Moment hierarchy for the spin-1/2 Heisenberg model on a bond-depleted simple cubic lattice, J = (1, −0.8, 0.6, 0.3)

Spins 1/2 sit on an infinite simple cubic lattice with 2/9 of its bonds removed. Its 3D cell has six sites (A1 to A4, B1, B2), and A2(−1,0,0) is A2 shifted by (−1,0,0) cells. Each cell's 14 bonds form four symmetry classes:
class 1, J₁ = 1: A1–A2, A1–A2(−1,0,0), A3–A4, A3–A4(−1,0,0) (making chains)
class 2, J₂ = −0.8: A1–B2(−1,−1,0), A2–B1(−1,0,1), A3–B1, A4–B2(0,0,1) (making three-site paths)
class 3, J₃ = 0.6: B1–B2, B1–B2(0,−1,0) (making chains)
class 4, J₄ = 0.3: A1–A3, A1–A3(0,−1,0), A2–A4, A2–A4(0,−1,0) (making chains)
H = Σ J Sᵢ·Sⱼ counts each bond once, with ħ = 1. Bound the ground-state energy per site, e.

Bounds and proved ranges are rounded outwards (lower ends down, upper ends up), and a tiny safety margin can shift even round values. Gaps and percentages come from the printed numbers.

Let c₁, c₂, c₃, c₄ be the means of ⟨S·S⟩ over each class. Then e = (2/3)c₁ − (8/15)c₂ + 0.2 c₃ + 0.2 c₄. Adding angular momenta shows −c₂ ≥ −1/4 on a bond, 2c₁ ≥ −1 on a two-arm star (A1, A2, A2(−1,0,0)), 2c₃ ≥ −1 on a two-arm star (B1, B2, B2(0,−1,0)) and 2c₁ + c₄ ≥ −5/4 on a three-arm star (A1, A2, A3, A2(−1,0,0)). Multiplying by 8/15, 2/15, 0.1 and 0.2 and summing gives e ≥ −0.6167.

Any state bounds e from above. These repeat a unit along the given cell vectors, perhaps with commuting or disjoint gates on top, so that interval arithmetic can evaluate them on the infinite lattice.
optimized unit | repeated by | e ≤
six unentangled spins | (1,0,0) (0,1,0) (0,0,1) | −0.4 + 10⁻⁶
six spins with 14 commuting gates exp(−iθSᶻSᶻ), one a bond, in local axes | (1,0,0) (0,1,0) (0,0,1) | −0.4783
one 16-site and one 8-site cluster | (2,−1,−1) (1,1,0) (1,0,1) | −0.4715
one 16-site and one 8-site cluster joined by three 4-site gates | (3,0,−1) (1,−1,0) (0,1,1) | −0.4811

The matrix ⟨P†Q⟩ over any list of operators is positive semidefinite in every state. A ground state averaged over symmetries keeps its energy, so entries can be equated under translations and 8 point operations, and many vanish or coincide by spin symmetries and time reversal. Optimizing over the remaining entries, or moments, is a semidefinite program, whose dual certificate is verified in interval arithmetic. Lists are centred on A1 and B1, with 1 included, and reach is the sum of an operator's sites' distances from the centre, in bonds. For example, with A1, A2, B2(−1,−1,0) as sites 0 to 2, the matrix's real part, summed over components, includes
P \ Q | S₀ | S₁ | S₂ | iS₀×S₁ | iS₀×S₂
S₀ | 3/4 | c₁ | c₂ | −c₁ | −c₂
S₁ | c₁ | 3/4 | ⟨S₁·S₂⟩ | c₁ | 0
S₂ | c₂ | ⟨S₁·S₂⟩ | 3/4 | 0 | c₂
iS₀×S₁ | −c₁ | c₁ | 0 | 3/8 − (1/2)c₁ | (1/2)⟨S₁·S₂⟩
iS₀×S₂ | −c₂ | 0 | c₂ | (1/2)⟨S₁·S₂⟩ | 3/8 − (1/2)c₂

rung | operators added (how many at each centre) | moments | e ≥ | relative gap to −0.4811 | uncertified c₁, c₂, c₃, c₄ | seconds
1 | Sᵢ to reach 1 (6+5) | 14 | −1.2001 | 149% | −0.75, 0.75, −0.75, −0.75 | <0.1
2 | Sᵢ to reach 2 (21+19) | 70 | −1.2001 | 149% | −0.75, 0.75, −0.75, −0.75 | <0.1
3 | Sᵢ·Sⱼ on bonds to reach 3 (24+18) | 176 | −0.6808 | 42% | −0.53, 0.24, −0.56, −0.41 | <0.1
4 | Sᵢ×Sⱼ on bonds to reach 3 (24+18) | 385 | −0.5334 | 11% | −0.43, 0.21, −0.43, −0.24 | 0.1
5 | rank-2 SᵢSⱼ on bonds to reach 3 (24+18) | 385 | −0.5334 | 11% | −0.43, 0.21, −0.43, −0.24 | <0.1
6 | products of spins two steps apart to reach 2 (75+60) | 1168 | −0.5233 | 8.8% | −0.43, 0.21, −0.42, −0.22 | 0.8
7 | three-spin products to reach 3 (116+80) | 1168 | −0.5174 | 7.5% | −0.42, 0.21, −0.41, −0.23 | 2
8 | Sᵢ to reach 3 (55+53); Sᵢ×Sⱼ on bonds to reach 5 (74+72) | 4140 | −0.5059 | 5.2% | −0.41, 0.20, −0.40, −0.22 | 23
Rank 2 is the symmetric traceless part of the tensor product, and pairs two steps apart get all three products. Three-spin products live on connected triples, as Sᵢ(Sⱼ·Sₖ) and Sᵢ·(Sⱼ×Sₖ). The levels of a two-arm star require 2c₁ ≥ −1, but rungs 1, 2 and 3 have −1.50, −1.50 and −1.06. Rung 4 has −0.86.

Starting from rung 7's −0.5174, each group of operators is either dropped or extended by one shell, and the extensions' gains were used to choose rung 8:
operators | e ≥ if dropped | next reach (how many) | moments | e ≥ if extended
Sᵢ | −0.5194 | 3 (55+53) | 2406 | −0.5098
Sᵢ·Sⱼ on bonds | −0.5174 | 5 (74+72) | 2043 | −0.5167
Sᵢ×Sⱼ on bonds | −0.5203 | 5 (74+72) | 2902 | −0.5099
rank-2 SᵢSⱼ on bonds | −0.5174 | not run | – | –
products of spins two steps apart | −0.5200 | not run | – | –
three-spin products | −0.5233 | 4 (132+80) | 1605 | −0.5171
Dropping three-spin products costs most, 0.0059 or 16% of that rung's gap. Adding Sᵢ·Sⱼ on bonds gained 0.5193 at first, but none of that is lost by dropping them now.

Rung 8 raises the −0.6167 worked out above to −0.5059, with a separate certificate that isn't printed. So −0.5059 ≤ e ≤ −0.4811, which is 0.0811 to 0.1059 below the unentangled state's −0.4. Quantum Monte Carlo on 1152 sites at temperature 1/40 gives an uncertified −0.4897 ± 0.0001, 65% of the way from the lower bound to the upper. Minimizing and maximizing a mean under rung 7 and e ≤ −0.4811 bounds it too.
symmetry-averaged mean | rung 8, uncertified | best trial state | proved range
c₁ | −0.412 | −0.395 | −0.460 to −0.315
c₂ | 0.201 | 0.194 | ≥ 0.103
c₃ | −0.398 | −0.368 | not run
c₄ | −0.223 | −0.204 | −0.370 to −0.011
S·S on A1–A4 (2 steps) | 0.189 | not run | ≥ −0.051
S·S on A1–B1 (2 steps) | −0.197 | not run | −0.332 to 0.030
S·S on A1–B2(0,−1,0) (3 steps) | 0.197 | not run | ≥ −0.059
S·S on A1–A2(0,0,−1) (3 steps) | −0.183 | not run | not run
S·S on A1–A4(0,−1,−1) (4 steps) | 0.192 | not run | not run

At other values of J₃, rung 7 and a state with commuting gates, its repeating unit and angles chosen afresh for each row, give these bounds, beside the rung's uncertified means:
J₃ | e ≥ | e ≤ | relative gap | c₁ | c₂ | c₃ | c₄ | S·S on A1–A4
0 | −0.4417 | −0.4147 | 6.5% | −0.41 | 0.23 | −0.28 | −0.23 | 0.20
0.2 | −0.4647 | −0.4333 | 7.2% | −0.42 | 0.22 | −0.38 | −0.23 | 0.20
0.4 | −0.4906 | −0.4549 | 7.8% | −0.42 | 0.21 | −0.40 | −0.23 | 0.20
0.8 | −0.5448 | −0.5028 | 8.4% | −0.42 | 0.20 | −0.42 | −0.23 | 0.19
1 | −0.5728 | −0.5280 | 8.5% | −0.42 | 0.20 | −0.42 | −0.23 | 0.19
1.4 | −0.6300 | −0.5795 | 8.7% | −0.42 | 0.19 | −0.43 | −0.22 | 0.19